A moment bootstrap for the depleted Kondo model on the honeycomb lattice at n = 1

Spin-½ electrons move on an infinite two-dimensional lattice with sites A and B in each cell. Each site i of kind B also has a localized spin ½, labelled i′. Each cell's bonds, with the far end's cell offset in brackets, are A–B, B–A(1,0), B–A(0,1). Each site has three bonds.

  H = −Σ_bonds t T_ij + Σ_sites J_K S_i·S_i′,

with T_ij = Σ_σ (c†_iσ c_jσ + h.c.), q_i = n_i − 1 and S_i the spin at i. Here t = 1; J_K = 0 on A; J_K = 4 on B. There is n = 1 electron per site, and e is the ground-state energy per site. Which families of operators raise the lower bound on e most?

Bounds on e are rounded outwards (lower ones down, upper ones up). Gaps and percentages come from the rounded bounds.

For any operators O_a, the matrix ⟨O_a† O_b⟩ is positive semidefinite. The expectation values (moments) of a ground state averaged over the symmetries of H, particle–hole included, obey this. So the least energy of all symmetric moments that do, and that have the given density, is a lower bound, which a sum of squares certifies. Sites are named by position, so B10 is site B of cell (1,0). The equations of motion
  [c↑(A11), H] = −[c↑(B01) + c↑(B10) + c↑(B11)],
  [c↑(B00), H] = −[c↑(A00) + c↑(A01) + c↑(A10)] + 2(S(B00′)·σ c(B00))↑
suggest which O to try, with σ the Pauli matrices.

Positive density matrices on single bonds, kept throughout, give e ≥ −3.1772. At that optimum the amplitudes g = ⟨c†_i↑ c_j↑⟩ around the unprimed orbital of site A have Σg² = 3 × 0.46065² ≈ 0.637, above Pauli's limit ⟨n↑⟩(1 − ⟨n↑⟩) = 0.500 × 0.500 ≈ 0.250. Operators are taken from windows: those of radius 0 to 3, counted in bonds, around the site B00 hold 1, 4, 10 and 19 sites. Taking as O every c_i and c†_i in the largest window gives −2.7365. That optimum has Σg² = 3 × 0.267² ≈ 0.214. The orbital is empty, spin up, spin down or doubly occupied with probabilities 0.0936, 0.4064, 0.4064 and 0.0936, for which Cauchy–Schwarz allows 0.4064(√0.0936 + √0.0936)² ≈ 0.152, so no state has these moments. Adding b_iσ = (2n_i,−σ − 1)c_iσ and S_i′ c_i gives −2.0944. With windows of radius 0, 1, 2 and 3 this bound is −3.1772, −2.1365, −2.1360 and −2.0944.

Upper bounds come from trial states. Uncorrelated sites, filled at random so as to minimize just the on-site terms, have energy −1.5. A Fermi sea among frozen local spins (a net spin of 0.25 per site) gives e ≤ −1.6715. Separate strips holding 13/15 of the bonds, in matrix-product states of bond dimension 120, give e ≤ −1.9810. A gap is the distance from a lower bound to −1.9810, relative to the energy −1.5 + 1.9810 = 0.4810 gained over the uncorrelated sites.

Each round now tries every remaining family and keeps the best. One-site operators fill the window of radius 3, and the others that of radius 2, which has 9 bonds. Here a pair i, j is a bond; a triple i, j, k is any three connected sites; l is two bonds from i. Adjoints and all spin components are included, and an index may be primed. The 3-site ρ is the density matrix of the sites A00 B00 A01 and B00 A01 B01. A ground state also has ⟨[H, O]⟩ = 0, which is tried for number-conserving O of low degree whose equation needs no new moments. Trials above a size limit were skipped. Each entry is the rise of the rounded lower bound, in percent of the distance 0.1134 from −2.0944 to the upper bound, and 0 stands for anything under 0.05.
family | new moments at first | round 1 | round 2 | round 3 | round 4 | round 5
{n_i, n_i², S_i S_i′, S_i, c†_i c_j} | 123 | 0 | 0 | 0 | 0.6 | 0
{c_i c_i, c_i c_j} | 27 | 0 | 0 | 0 | 0.5 | 0
q_i c_j | 50 | 0 | 0.4 | 0.2 | 5.6 | kept
S_i c_j | 113 | 3.8 | kept | kept | kept | kept
c†_i c_j c_j | 50 | 0 | 0 | 0 | 3.7 | 0.8
S_i b_j | 101 | 0 | 0.1 | 0.1 | not tried | not tried
c†_i c_j c_k | 298 | 0 | 10.0 | 2.6 | kept | kept
q_i q_j c_k | 197 | 0 | 0 | 0 | not tried | not tried
q_i c_l | 83 | 0 | 0 | 0.1 | 2.3 | not tried
S_i c_l | 201 | 1.9 | 14.8 | kept | kept | kept
S_i S_l | 356 | 0 | 0 | 0.4 | 0.2 | not tried
3-site ρ | 197 | 0 | 0 | 0.5 | 1.1 | 0.4
⟨[H, O]⟩ = 0 | 0 | 0 | 0.6 | 0.3 | 0.5 | 0
Once S_i c_j is in, the gain from S_i c_l grows from 1.9% to 14.8%. Once S_i c_j is in, the gain from c†_i c_j c_k grows from 0% to 10.0%. Most of what c†_i c_j c_k offered in round 2 is also supplied by S_i c_l. Most of what c†_i c_j c_j offered in round 4 is also supplied by q_i c_j.

In the ladder each row adds to those above it. The last columns are some uncertified means at one optimum. Sums and limits use their unrounded values.
added | moments | largest matrix | seconds for this solve alone | lower bound | gap | S_i·S_i′ on B | T_ij | Σg² | its Cauchy–Schwarz limit
bonds only | 14 | 5 | <0.1 | −3.1772 | 249% | −0.207 | 1.843 | 0.637 | 0.246
c_i | 19 | 19 | <0.1 | −2.7365 | 157% | −0.567 | 1.068 | 0.214 | 0.152
{b_i, S_i′ c_i} | 44 | 45 | <0.1 | −2.0944 | 24% | −0.511 | 0.715 | 0.096 | 0.250
S_i c_j | 157 | 72 | 0.1 | −2.0901 | 23% | −0.480 | 0.753 | 0.106 | 0.250
S_i c_l | 500 | 126 | 0.8 | −2.0733 | 19% | −0.481 | 0.741 | 0.103 | 0.244
c†_i c_j c_k | 1212 | 198 | 6 | −2.0703 | 19% | −0.483 | 0.737 | 0.102 | 0.248
q_i c_j | 1367 | 216 | 6 | −2.0639 | 17% | −0.480 | 0.735 | 0.101 | 0.249
c†_i c_j c_j | 1538 | 234 | 6 | −2.0630 | 17% | −0.481 | 0.735 | 0.101 | 0.249
A spin with three neighbours has Σ_j S_i·S_j ≥ −1.25. In the row 'bonds only', the unprimed orbital of site A holds a spin with probability 0.566, which allows −0.708, yet the sum is −1.040. The later rows respect this to 0.01 on that orbital.

From the bound −2.0630 after round 5, leaving out {b_i, S_i′ c_i} costs 0.0874; c_i costs 0.0416; S_i c_j costs 0.0293; c†_i c_j c_k costs 0.0099; S_i c_l costs 0.0050; q_i c_j costs 0.0031; c†_i c_j c_j costs 0.0009.

The gap 0.0820 of the best bound splits among the terms of H by the difference of their uncertified means:
term | coefficient per site | mean in the bound | in the best trial state | part of the gap
S_i·S_i′ on B | 2 | −0.4806 | −0.5167 | −0.072
T_ij | −1.5 | 0.7345 | 0.6318 | 0.154

Result: −2.0630 ≤ e ≤ −1.9810, a gap of 17%. The best mean-field energy found, −1.6715, is too high by 0.3095 to 0.3915.